Bounding an observable with 2-RDM conditions: 8 electrons in 7 orbitals of the molecule C[SiH2]OF

The molecule CH₅FOSi (SMILES C[SiH2]OF). Bond lengths in Å: C–Si 1.89; Si–H8, Si–H9 1.46. We keep 8 electrons in 7 localized RHF/cc-pVDZ orbitals, and freeze the other 34. Filled in the mean field: 1 = σ(C–Si), 2 = σ(Si–H9), 3 = σ(Si–H8), 4 = p(O). Empty: 5 = σ*(C–Si), 6 = σ*(Si–H8), 7 = σ*(Si–H9).

H = Σ h_pq E_pq + ½ Σ (pq|rs)(E_pq E_rs − δ_qr E_ps), where E_pq = a_p†a_q + b_p†b_q, and a and b annihilate up and down electrons. Our bounds are for this finite model, defined by these rounded integrals, with h_pq = h_qp, (pq|rs) = (qp|rs) = (rs|pq) and all others zero. Repulsion integrals under 12 were replaced by their mean field. All energies are in millihartree.
h11 = −2743, h22 = −2756, h33 = −2711, h44 = −2746, h55 = −2105, h66 = −2118, h77 = −2124, h12 = −62, h13 = −70, h14 = −31, h15 = 175, h16 = −45, h17 = −53, h23 = −65, h24 = −2, h25 = 33, h26 = −66, h27 = −145, h34 = 31, h35 = 38, h36 = −152, h37 = −69, h45 = −33, h46 = −25, h56 = −5, h57 = 20, h67 = −65
(11|11) = 605, (11|22) = 265, (11|33) = 271, (11|44) = 225, (11|55) = 475, (11|66) = 299, (11|77) = 296, (22|22) = 598, (22|33) = 266, (22|44) = 256, (22|55) = 291, (22|66) = 291, (22|77) = 501, (33|33) = 600, (33|44) = 227, (33|55) = 290, (33|66) = 499, (33|77) = 293, (44|44) = 758, (44|55) = 268, (44|66) = 265, (44|77) = 273, (55|55) = 427, (55|66) = 309, (55|77) = 310, (66|66) = 464, (66|77) = 310, (77|77) = 469
(15|15) = 102, (16|16) = 15, (17|17) = 14, (25|25) = 16, (26|26) = 15, (27|27) = 111, (35|35) = 16, (36|36) = 112, (37|37) = 16, (45|45) = 16, (46|46) = 13, (56|56) = 24, (57|57) = 24, (67|67) = 21
(11|15) = 66, (11|16) = −17, (11|17) = −14, (11|25) = −30, (11|27) = 44, (11|35) = −32, (11|36) = 43, (11|45) = −20, (11|56) = −38, (11|57) = −31, (11|67) = −27, (22|15) = −44, (22|17) = 34, (22|27) = −76, (22|35) = 14, (22|36) = 42, (22|37) = 35, (22|56) = 32, (22|57) = −14, (22|67) = 21, (33|15) = −43, (33|16) = 37, (33|25) = 13, (33|26) = 33, (33|27) = 43, (33|36) = −77, (33|46) = −20, (33|56) = −13, (33|57) = 33, (33|67) = 20, (44|15) = −34, (44|27) = 23, (44|36) = 30, (44|45) = 73, (44|46) = 65, (44|56) = 24, (55|15) = 40, (55|25) = −16, (55|27) = 41, (55|35) = −17, (55|36) = 41, (55|45) = −13, (55|56) = −19, (55|57) = −16, (55|67) = −14, (66|15) = −41, (66|16) = 27, (66|26) = 22, (66|27) = 42, (66|36) = −57, (66|46) = −15, (66|57) = 19, (77|15) = −43, (77|17) = 24, (77|27) = −57, (77|36) = 42, (77|37) = 23, (77|56) = 19, (77|67) = 12
(13|36) = 12, (15|16) = −18, (15|17) = −14, (15|56) = −14, (17|57) = −12, (25|57) = 15, (26|67) = 13, (35|56) = 15, (37|67) = 13, (45|46) = 13

We want two-sided bounds on A = n5 + n6 + n7, the number of electrons excited into σ*(C–Si), σ*(Si–H8) and σ*(Si–H9), in the lowest singlet. Which conditions matter for it? The variational 2-RDM (two-electron reduced density matrix) lower bound, or bootstrap, is a semidefinite program. Its unknowns are the one- and two-body moments (expectation values), and it minimizes ⟨H⟩ under conditions that the true state meets. The moments that it finds, the minimizer, need not be those of any state. They can be taken real, and averaged over spin rotations. We start with the sum rules ⟨N⟩ = 8, ⟨E_pq N⟩ = 8⟨E_pq⟩ and ⟨S²⟩ = 0, and with ⟨O†O⟩ ≥ 0 for every O that removes two electrons (the P condition), adds two (Q) or moves one (G). To bound A, we minimize ⟨A⟩ or ⟨−A⟩ instead, with the ceiling ⟨H⟩ ≤ −13339.24, which is just above the energy of multireference CISD (up to two electrons moved from 2222000 or 2202020). We build several such CI states with the help of the exact eigenvector, and pick one with a small error. At each step we try further conditions, going on to larger ones, up to a limit, if none gains much. We shortlist them by their results, and from that list keep the cheapest that narrows the range at least three quarters as much as the best. Tables also give the gain in the energy bound.

For orbital 1, say, α1 = a1†a1, β1 = b1†b1, α1′ = 1 − α1, n1 = E11, m1 = 2 − n1, S1 is its spin, and z1, s1 and d1 project on zero, single and double occupation. A configuration lists the number of electrons in each orbital. We compare with a trial state, here the lowest singlet eigenvector, at −13339.397. Its main configurations, with their weights rounded down, are 2222000 97.8%, 2202020 0.71%, 2022002 0.64%, 0222200 0.58%, 0222110 0.04%, 0222101 0.02%. Numbers are computed in floating point unless they are called proved. Proved bounds are rounded outwards. Unproved energies and gains can be off by 1 in their last digit, as we round them so that they add up. Working uses the printed numbers, an expectation value given without working uses the unrounded moments, and a 0 may be a small number rounded.

The trial state has ⟨A⟩ = 0.0427. Adding λA to H, made Hermitian, would change its energy by λ⟨A⟩ − ½χλ² to second order, with χ = 0.131 per hartree. So actual states with a small extra energy g can shift ⟨A⟩ by about √(2χg). P, Q and G bound the energy by −13341.101, which is g = 1.861 below the ceiling, and that suggests a range of ±0.0221. Diagonalizing H + λA for all λ shows that actual singlet states within that g shift it by −0.0192 and +0.0249 at most.

Step 1. The range is 0.0268 to 0.0743, a width of 0.0475. We always look at the end that is further from the trial state's value. Here that is the upper end, the minimizer of ⟨−A⟩. We show a few of the moments, rounded, in units of 10⁻⁴. We mostly pick ones that differ a lot from the trial state's, or that A or a test below depends on.
moment | meaning | trial state | minimizer
d6 | σ*(Si–H8) doubly occupied | 75 | 130
n5 | electrons in σ*(C–Si) | 133 | 232
n6 | electrons in σ*(Si–H8) | 156 | 268
n7 | electrons in σ*(Si–H9) | 138 | 243
m1n5 | holes in σ(C–Si) times electrons in σ*(C–Si) | 253 | 436
m3n6 | holes in σ(Si–H8) times electrons in σ*(Si–H8) | 292 | 505
n5n7 | electrons in σ*(C–Si) times electrons in σ*(Si–H9) | 4 | 179
Against the trial state, the minimizer changes the terms of H that move no electrons by +21.56. Among the others, it saves most on moving a pair from σ(Si–H8) to σ*(Si–H8) (−5.55), then a pair from σ(Si–H9) to σ*(Si–H9) (−5.26), then a pair from σ(C–Si) to σ*(C–Si) (−4.56).
With K = n5 + n6 + n7 electrons excited, ⟨K(K − 1)⟩/⟨K⟩ would be 1 for double excitations alone. It is 1.03 in the trial state and 2.19 in the minimizer, whose excitations come in larger bunches.

To find the numbered tests, we scan thousands of simple inequalities at the minimizer, and pick a few that it breaks, favouring short ones with a large estimated gain.

Erdahl's T1 condition is ⟨O†O + OO†⟩ ≥ 0 for any sum O of products of three annihilators. The three-body terms cancel.
(1) This tests the amplitude for moving an electron from σ*(Si–H8) to σ*(Si–H9) with the T1 operators u = b3a5a6, v = b3a6a7 and w = b3a5a7, writing (u,v) for ⟨u†v + vu†⟩.
(u,u) = ⟨β3α5α6 + β3′α5′α6′⟩ = ⟨½ m3 − ¼ m3n5 − ¼ m3n6 + ¼ n5n6 − ⅓ S3·S5 − ⅓ S3·S6 + ⅓ S5·S6⟩ = ½(262) − ¼(166) − ¼(505) + ¼(165) − ⅓(−1) − ⅓(0) + ⅓(−4) = 3.5
(v,v) = ⟨β3α6α7 + β3′α6′α7′⟩ = ⟨½ m3 − ¼ m3n6 − ¼ m3n7 + ¼ n6n7 − ⅓ S3·S6 − ⅓ S3·S7 + ⅓ S6·S7⟩ = ½(262) − ¼(505) − ¼(133) + ¼(111) − ⅓(0) − ⅓(0) + ⅓(−2) ≈ −1.4, which is already impossible
(w,w) = ⟨β3α5α7 + β3′α5′α7′⟩ = ⟨½ m3 − ¼ m3n5 − ¼ m3n7 + ¼ n5n7 − ⅓ S3·S5 − ⅓ S3·S7 + ⅓ S5·S7⟩ = ½(262) − ¼(166) − ¼(133) + ¼(179) − ⅓(−1) − ⅓(0) + ⅓(−3) ≈ 100
(u,v) = ⟨a7†a5β3′ − a7†a5α6⟩ = ⟨⅓ E75m3 − ⅙ E75n6 − ⅙ E73E35 + ⅙ E65E76⟩ = ⅓(57) − ⅙(37) − ⅙(28) + ⅙(−15) ≈ 5.7
(u,w) = ⟨−a7†a6β3′ + a7†a6α5⟩ = ⟨−⅓ E76m3 + ⅙ E76n5 + ⅙ E73E36 − ⅙ E56E75⟩ = −⅓(41) + ⅙(−90) + ⅙(19) − ⅙(67) ≈ −37
(v,w) = ⟨−a6†a5β3′ + a6†a5α7⟩ = ⟨−⅓ E65m3 + ⅙ E65n7 + ⅙ E63E35 − ⅙ E75E67⟩ = −⅓(−22) + ⅙(33) + ⅙(−8) − ⅙(−13) ≈ 13.7
For O = 3u − 2v + w, (O,O) = 9(3.5) + 4(−1.4) + 100 − 12(5.7) + 6(−37) − 4(13.7) ≈ −219, which is impossible. The trial state gives 54.

T2 is like T1, but for products of a creator followed by two annihilators.
(2) This tests the amplitude for moving an electron from σ*(Si–H8) to σ*(Si–H9) with the T2 operators u = b6†b1a6, v = b6†b1a7 and w = b7†b1a6.
(u,u) = ⟨β1α6β6′ + β1′α6′β6⟩ = ⟨½ n6 − d6 − ⅔ S1·S6⟩ = ½(268) − 130 − ⅔(0) = 4
(v,v) = ⟨β1β6′α7 + β1′β6α7′⟩ = ⟨½ n7 + ¼ m1n6 − ¼ m1n7 − ¼ n6n7 − ⅓ S1·S6 − ⅓ S1·S7 + ⅓ S6·S7⟩ = ½(243) + ¼(150) − ¼(162) − ¼(111) − ⅓(0) − ⅓(0) + ⅓(−2) ≈ 90
(w,w) = ⟨β1α6β7′ + β1′α6′β7⟩ = ⟨½ n6 − ¼ m1n6 + ¼ m1n7 − ¼ n6n7 − ⅓ S1·S6 − ⅓ S1·S7 + ⅓ S6·S7⟩ = ½(268) − ¼(150) + ¼(162) − ¼(111) − ⅓(0) − ⅓(0) + ⅓(−2) ≈ 109
(u,v) = ⟨a7†a6 − a7†a6β1′ − a7†a6β6⟩ = ⟨½ E76 − ½ n6E76 − ⅓ E76m1 + ⅙ E71E16⟩ = ½(38) − ½(14) − ⅓(−103) + ⅙(−48) ≈ 38
(u,w) = ⟨b7†b6β1′ − b7†b6α6⟩ = ⟨−½ n6E76 + ⅙ E76m1 + ⅙ E71E16⟩ = −½(14) + ⅙(−103) + ⅙(−48) ≈ −32
(v,w) = ⟨−a7†b7†b6a6⟩ = ⟨−½ E76²⟩ = −½(78) = −39
For O = 8u − 2v + w, (O,O) = 64(4) + 4(90) + 109 − 32(38) + 16(−32) − 4(−39) = −847, which is impossible. The trial state gives 449.

(3) An odd number of electrons in σ(C–Si), σ(Si–H8) and σ*(C–Si) leaves a net spin. With Y = m1 + m3 − n5 − 1 and T = S1 + S3 + S5, Y + 2Tz is odd, so its square is at least 1, and averaging over rotations gives 3Y² + 4T² ≥ 3.
⟨Y²⟩ = ⟨1 − m1 − m3 + 3 n5 + 2 z1 + 2 z3 + 2 d5 + 2 m1m3 − 2 m1n5 − 2 m3n5⟩ = 10000 − 235 − 262 + 3(232) + 2(115) + 2(128) + 2(110) + 2(129) − 2(436) − 2(166) = 9959
⟨T²⟩ = ⟨¾ s1 + ¾ s3 + ¾ s5 + 2 S1·S3 + 2 S1·S5 + 2 S3·S5⟩ = ¾(5) + ¾(6) + ¾(11) + 2(−2) + 2(0) + 2(−1) = 10.5
⟨3Y² + 4T² − 3⟩ = 3(9959) + 4(10.5) − 30000 = −81, which is impossible. The trial state gives 49.

Braces limit O to some orbitals. Three sets in braces give the orbitals for each of O's three factors. Doublet or quartet limits O to that spin. A triangle inequality says that the probabilities of an occupation pattern on three spin orbitals and of its opposite have a nonnegative sum. The Brillouin conditions are ⟨[H, E_pq]⟩ = 0, which holds in any eigenstate.
A condition's cost is its number of Lagrange multipliers: one for an equation or inequality, and r(r + 1)/2 for each spin block with r rows, which makes 3724 for P, Q and G.
To search for good orbitals for a type of condition, we estimate the gains of many choices for the end that we look at, solve with up to three of the most promising, and list the best for that end. Other candidates may just take the orbitals of a numbered test. In all we solve with 18 conditions, and list 10. From a long list like this one we also drop some at random, but never the best of all for that end.
condition | cost | energy gain | least ⟨A⟩ | greatest ⟨A⟩ | width
(3) alone | 1 | 0.003 | 0.0268 | 0.0743 | 0.0475
(1) alone | 1 | 0.081 | 0.0270 | 0.0733 | 0.0463
Brillouin conditions | 21 | 0.000 | 0.0268 | 0.0743 | 0.0475
T1 on {3,5,6,7} | 220 | 0.198 | 0.0274 | 0.0721 | 0.0447
T2 on {1,6,7} | 423 | 0.108 | 0.0271 | 0.0730 | 0.0459
all triangle inequalities | 728 | 0.005 | 0.0268 | 0.0742 | 0.0474
T2 on {6,7}†{1,2,7}{5,6,7} | 731 | 0.369 | 0.0279 | 0.0701 | 0.0422
T1 on {2,3,5,6,7} | 875 | 0.789 | 0.0296 | 0.0647 | 0.0351
T1 on {1,2,3}{1,2,5}{5,6,7} | 900 | 0.734 | 0.0293 | 0.0652 | 0.0359
doublet T1 on {1,2,3}{5,6,7}{1,2,3,5} | 903 | 0.809 | 0.0297 | 0.0644 | 0.0347
The Brillouin conditions close 0% of the energy gap, and 0% of the range. We keep T1 on {2,3,5,6,7}.

Step 2. We look at the upper end, the minimizer of ⟨−A⟩.
moment | meaning | trial state | minimizer
n5 | electrons in σ*(C–Si) | 133 | 200
n6 | electrons in σ*(Si–H8) | 156 | 236
n7 | electrons in σ*(Si–H9) | 138 | 210
z2 | σ(Si–H9) empty | 67 | 98
n5n7 | electrons in σ*(C–Si) times electrons in σ*(Si–H9) | 4 | 126
⟨K(K − 1)⟩/⟨K⟩ is 1.81, against 1.03 in the trial state.

T2′ extends T2 by letting each of its two squares add its own single annihilators, on any of the same orbitals, to O.
(4) This tests the amplitude for moving an electron from σ(Si–H9) to σ*(C–Si) with the T2′ operators u = a2E25, v = m2a5 and w = m3a2.
(u,u) = ⟨m2 − z2 − 2 S2·S5⟩ = 201 − 98 − 2(0) = 103
(v,v) = ⟨m2 + 2 z2⟩ = 201 + 2(98) = 397
(w,w) = ⟨m3 + 2 z3⟩ = 226 + 2(109) = 444
(u,v) = ⟨½ m2 + z2⟩ = ½(201) + 98 = 198.5
(u,w) = ⟨E52m3⟩ = 81
(v,w) = ⟨½ E52m3⟩ = ½(81) = 40.5
For O = 8u − 4v − w, (O,O) = 64(103) + 16(397) + 444 − 64(198.5) − 16(81) + 8(40.5) = −288, which is impossible. The trial state gives 341.

We can ask that a few orbitals have a positive reduced density matrix, with only the electron numbers and spins that the other orbitals can complete. Its higher moments are new unknowns, shared with any other condition on those orbitals. The stability condition is ⟨[O†, [H, O]]⟩ ≥ 0 for every combination O of the E_pq, which keeps N and S and so can't lower the energy.
We solve with 15 conditions, and list 8.
condition | cost | energy gain | least ⟨A⟩ | greatest ⟨A⟩ | width
(4) with any coefficients | 6 | 0.014 | 0.0297 | 0.0646 | 0.0349
Brillouin conditions | 21 | 0.002 | 0.0296 | 0.0646 | 0.0350
T2 on {6,7}†{1,3}{5,6,7} | 378 | 0.056 | 0.0299 | 0.0641 | 0.0342
T2 on {2,3,5} | 423 | 0.057 | 0.0299 | 0.0641 | 0.0342
T2′ on {2,3,5} | 606 | 0.057 | 0.0299 | 0.0641 | 0.0342
density matrix of {1,2,3,5} | 902 | 0.239 | 0.0308 | 0.0614 | 0.0306
stability condition | 1225 | 0.000 | 0.0296 | 0.0647 | 0.0351
quartet T2 on {2,3,5,6,7}†{1,5,6,7}{3,5,6,7} | 1275 | 0.285 | 0.0311 | 0.0610 | 0.0299
We keep the density matrix of {1,2,3,5}.

Step 3. We look at the upper end, the minimizer of ⟨−A⟩. The unit is now 10⁻⁵.
moment | meaning | trial state | minimizer
d6 | σ*(Si–H8) doubly occupied | 747 | 1080
n5 | electrons in σ*(C–Si) | 1329 | 1919
n6 | electrons in σ*(Si–H8) | 1556 | 2243
n7 | electrons in σ*(Si–H9) | 1384 | 1981
m1n5 | holes in σ(C–Si) times electrons in σ*(C–Si) | 2531 | 3601
⟨K(K − 1)⟩/⟨K⟩ is 1.47, against 1.03 in the trial state.

(5) This tests the amplitude for moving an electron from σ*(Si–H8) to σ*(Si–H9) with the T2 operators u = b6†a6a7 and v = b7†a6a7.
(u,u) = ⟨α6β6′α7 + α6′β6α7′⟩ = ⟨½ n6 − d6 + ⅔ S6·S7⟩ = ½(2243) − 1080 + ⅔(−20) ≈ 28.2
(v,v) = ⟨α6α7β7′ + α6′α7′β7⟩ = ⟨½ n7 − d7 + ⅔ S6·S7⟩ = ½(1981) − 959 + ⅔(−20) ≈ 18.2
(u,v) = ⟨b7†b6 − b7†b6α6 − b7†b6α7⟩ = ⟨½ E76 − ½ E76n7 − ½ n6E76⟩ = ½(342) − ½(112) − ½(143) = 43.5
For O = u − v, (O,O) = 28.2 + 18.2 − 2(43.5) ≈ −41, which is impossible. The trial state gives 8.4.

(6) This tests the amplitude for moving an electron from σ*(C–Si) to σ*(Si–H8) with the T1 operators u = b1a5a7, v = b1a5a6 and w = b1a6a7.
(u,u) = ⟨β1α5α7 + β1′α5′α7′⟩ = ⟨½ m1 − ¼ m1n5 − ¼ m1n7 + ¼ n5n7 − ⅓ S1·S5 − ⅓ S1·S7 + ⅓ S5·S7⟩ = 31
(v,v) = ⟨β1α5α6 + β1′α5′α6′⟩ = ⟨½ m1 − ¼ m1n5 − ¼ m1n6 + ¼ n5n6 − ⅓ S1·S5 − ⅓ S1·S6 + ⅓ S5·S6⟩ = 35
(w,w) = ⟨β1α6α7 + β1′α6′α7′⟩ = ⟨½ m1 − ¼ m1n6 − ¼ m1n7 + ¼ n6n7 − ⅓ S1·S6 − ⅓ S1·S7 + ⅓ S6·S7⟩ = 840
(u,v) = ⟨−a7†a6β1′ + a7†a6α5⟩ = ⟨−⅓ E76m1 + ⅙ E76n5 + ⅙ E71E16 − ⅙ E56E75⟩ = −1
(u,w) = ⟨−a6†a5β1′ + a6†a5α7⟩ = ⟨−⅓ E65m1 + ⅙ E65n7 + ⅙ E61E15 − ⅙ E75E67⟩ = 206
(v,w) = ⟨a7†a5β1′ − a7†a5α6⟩ = ⟨⅓ E75m1 − ⅙ E75n6 − ⅙ E71E15 + ⅙ E65E76⟩ = −160
For O = 3u − 2v − w, (O,O) = 9(31) + 4(35) + 840 − 12(−1) − 6(206) + 4(−160) = −605, which is impossible. The trial state gives 68.

We solve with 27 conditions, and list 10.
condition | cost | energy gain | least ⟨A⟩ | greatest ⟨A⟩ | width
(5) for every choice of orbitals | 21 | 0.009 | 0.0308 | 0.0613 | 0.0305
Brillouin conditions | 21 | 0.007 | 0.0308 | 0.0613 | 0.0305
T1 on {1}{5,6}{6,7} | 34 | 0.022 | 0.0309 | 0.0612 | 0.0303
quartet T2 on {1,5,6,7} | 300 | 0.116 | 0.0316 | 0.0600 | 0.0284
T1 on {1,3,5,6,7} | 875 | 0.172 | 0.0318 | 0.0589 | 0.0271
T2′ on {5,6,7}†{2,3,5}{5,6,7} | 2191 | 0.115 | 0.0315 | 0.0600 | 0.0285
T1 on {1,2,3,5,6,7} | 2695 | 0.327 | 0.0328 | 0.0563 | 0.0235
T2′ on {1,5,6,7} | 2928 | 0.156 | 0.0318 | 0.0594 | 0.0276
quartet T2 on {1,2,3,5,6,7} | 4095 | 0.410 | 0.0336 | 0.0550 | 0.0214
quartet T2 on {1,2,3,4,5,6,7}†{1,3,5,6,7}{2,3,5,6,7} | 5565 | 0.435 | 0.0338 | 0.0546 | 0.0208
We keep quartet T2 on {1,2,3,5,6,7}.

Step 4. We look at the upper end, the minimizer of ⟨−A⟩.
moment | meaning | trial state | minimizer
n5 | electrons in σ*(C–Si) | 1329 | 1715
n6 | electrons in σ*(Si–H8) | 1556 | 2014
n7 | electrons in σ*(Si–H9) | 1384 | 1775
m3n6 | holes in σ(Si–H8) times electrons in σ*(Si–H8) | 2921 | 3758
E63² | a pair from σ(Si–H8) to σ*(Si–H8) | −16916 | −19061
⟨K(K − 1)⟩/⟨K⟩ is 1.28, against 1.03 in the trial state.

(7) This tests the amplitude for moving an electron from p(O) to σ*(Si–H8) with the T2 operators u = b4†a3a4, v = b4†a3a6 and w = b3†a3a4.
(u,u) = ⟨α3α4β4′ + α3′α4′β4⟩ = ⟨½ m4 − z4 + ⅔ S3·S4⟩ = ½(88) − 35 + ⅔(−3) = 7
(v,v) = ⟨α3β4′α6 + α3′β4α6′⟩ = ⟨½ m3 − ¼ m3m4 − ¼ m3n6 + ¼ m4n6 + ⅓ S3·S4 + ⅓ S3·S6 + ⅓ S4·S6⟩ = ½(1937) − ¼(70) − ¼(3758) + ¼(105) + ⅓(−3) + ⅓(1) + ⅓(−4) ≈ 36
(w,w) = ⟨α3β3′α4 + α3′β3α4′⟩ = ⟨½ m3 − z3 + ⅔ S3·S4⟩ = ½(1937) − 943 + ⅔(−3) = 23.5
(u,v) = ⟨−a6†a4α3′ + a6†a4β4′⟩ = ⟨½ E64m4 − ⅙ E64m3 − ⅙ E63E34⟩ = ½(13) − ⅙(−53) − ⅙(−27) ≈ 19.8
(u,w) = ⟨−b4†b3 + b4†b3α3′ + b4†b3α4′⟩ = ⟨−½ E43 + ½ m4E43 + ½ E43m3⟩ = −½(−120) + ½(−8) + ½(−93) = 9.5
(v,w) = ⟨−a6†b3†b4a4⟩ = ⟨−½ E34E64⟩ = −½(−6) = 3
For O = 5u − 2v − w, (O,O) = 25(7) + 4(36) + 23.5 − 20(19.8) − 10(9.5) + 4(3) = −136.5, which is impossible. The trial state gives 91.

We solve with 13 conditions, and list 9.
condition | cost | energy gain | least ⟨A⟩ | greatest ⟨A⟩ | width
Brillouin conditions | 21 | 0.006 | 0.0336 | 0.0549 | 0.0213
T2 on {3,4}†{3}{4,6} | 46 | 0.002 | 0.0336 | 0.0550 | 0.0214
density matrix of {3,4,6} | 105 | 0.007 | 0.0337 | 0.0549 | 0.0212
quartet T1 | 630 | 0.001 | 0.0336 | 0.0550 | 0.0214
density matrices of {2,3,6,7} and {3,4,5,6} | 1804 | 0.078 | 0.0343 | 0.0536 | 0.0193
T1 on {1,2,3,5,6,7} | 2695 | 0.032 | 0.0338 | 0.0544 | 0.0206
T2 on {3,4,6}†{1,3,4,5}{1,3,4,5,6} | 3093 | 0.014 | 0.0337 | 0.0548 | 0.0211
T2 on {1,3,4,5,6}†{3,4,6}{3,4,5,6,7} | 6600 | 0.016 | 0.0337 | 0.0548 | 0.0211
all of T1 | 6958 | 0.096 | 0.0344 | 0.0532 | 0.0188
We keep the density matrices of {2,3,6,7} and {3,4,5,6}.

For comparison, we add whole conditions to P, Q and G in place of ours.
condition | cost | energy gap | width | width with the Brillouin conditions too
all of T1 | 6958 | 0.311 | 0.0225 | 0.0224
all of T2′ | 74781 | 0.009 | 0.0132 | 0.0132

For the conditions that we kept, the Lagrange multipliers write A and −A as constants plus terms with nonnegative expectation values (sum-of-squares certificates, too long to print). Rounding them and the trial state, checking in exact arithmetic and rounding the result outwards proves 0.0343 ≤ ⟨A⟩ ≤ 0.0537.